Temple and Schur bounds for Fe₄ as a sulfide-bridged cubane

Sites 1, 2 are Fe²⁺ (s = 2); sites 3, 4 are Fe³⁺ (s = 5/2). H = Σ J Sᵢ·Sⱼ over 6 bonds (model values, cm⁻¹):
J = 250 on 3–4
J = 200 on 1–2
J = 100 on 1–4, 2–3, 2–4
J = 90 on 1–3
Bound E(S), the lowest energy of total spin S, and find the ground state's spin.

Bounds are rounded outwards (lower ones down, upper ones up), and the squared elements w and the terms of Schur's sum are rounded up. Errors and differences come from the printed numbers.

With S(…) summing spins, H is H₀ = 200 S₁·S₂ + 250 S₃·S₄ + 100 S(1,2)·S(3,4) plus V = −10 S₁·S₃. If S(1,2) and S(3,4) have spins a and b, H₀ has Kambe's levels ε = 50 a(a+1) + 75 b(b+1) + 50 S(S+1) − 3387.5. Also −10 S₁·S₃ ≥ −10×2×(5/2) = −50.

By Weyl, a sector's nth level is at least its nth ε − 50; ρ is this bound for n = 2. Its first Kambe state has ⟨H⟩ = η ≥ E, where each bond of V adds J × projection factors × the dot product of the groups it joins. V's squared elements w to other states follow from 6j symbols, and only nonzero ones are listed. Temple gives E ≥ η − Σw/(ρ − η) if η < ρ. The Schur complement gives E ≥ L if L < ρ and Σ w/(ε − 50 − L) ≤ η − L.

S = 0, 5 multiplets: (a, b) = (0, 0) at ε = −3387.5, (1, 1) at −3137.5, (2, 2) at −2637.5, (3, 3) at −1887.5, …
  η = −3387.5 + 0 = −3387.5, and ρ = −3187.5.
  To (1, 1) at −3137.5: w = 10²×35/2 = 1750
  Temple: E ≥ −3387.5 − 1750/200 ≥ −3396.25.
  Schur: L = −3395.9 works, as 1750/208.4 ≤ 8.398 ≤ 8.4.

S = 1, 13 multiplets: (a, b) = (1, 0) at ε = −3187.5, (0, 1) at −3137.5, (1, 1) at −3037.5, (2, 1) at −2837.5, …
  η = −3187.5 + 0 = −3187.5, and ρ = −3187.5.
  To (0, 1) at −3137.5: w = 10²×35/6 < 583.34
  To (1, 1) at −3037.5: w = 10²×35/24 < 145.84
  To (2, 1) at −2837.5: w = 10²×245/24 < 1020.9
  Temple fails, as η ≥ ρ.
  Schur: L = −3213.89 works, as 583.34/26.39 + 145.84/126.39 + 1020.9/326.39 ≤ 22.1046 + 1.1539 + 3.1279 = 26.3864 ≤ 26.39.

Diagonalization certifies −3394.2238 ≤ E(0) ≤ −3394.2237. Errors from that upper end, relative to η − E ≈ −3387.5 + 3394.2237 = 6.7237, with Schur and Ritz keeping the lowest Kambe states exactly:
  Weyl: ≥ −3437.5 (644%)
  Temple: ≥ −3396.25 (30%)
  1 state: ≥ −3395.9 (25%), ≤ −3387.5 (100%)
  2 states: ≥ −3394.2271 (0.051%), ≤ −3394.187 (0.55%)
  3 states: ≥ −3394.2238 (<0.01%), ≤ −3394.2237 (<0.01%)
Second-order perturbation theory, −3387.5 − 1750/250 ≈ −3394.50, is too low by 4.1% of η − E.

For other spins Weyl gives E(2) ≥ −2887.5 from (1, 1), E(3) ≥ −2387.5 from (2, 1), E(4) ≥ −1687.5 from (2, 2), and no less for the rest. So S = 0 is lowest, by between −3213.89 + 3394.2237 = 180.3337 and −3187.5 + 3394.2238 = 206.7238 cm⁻¹.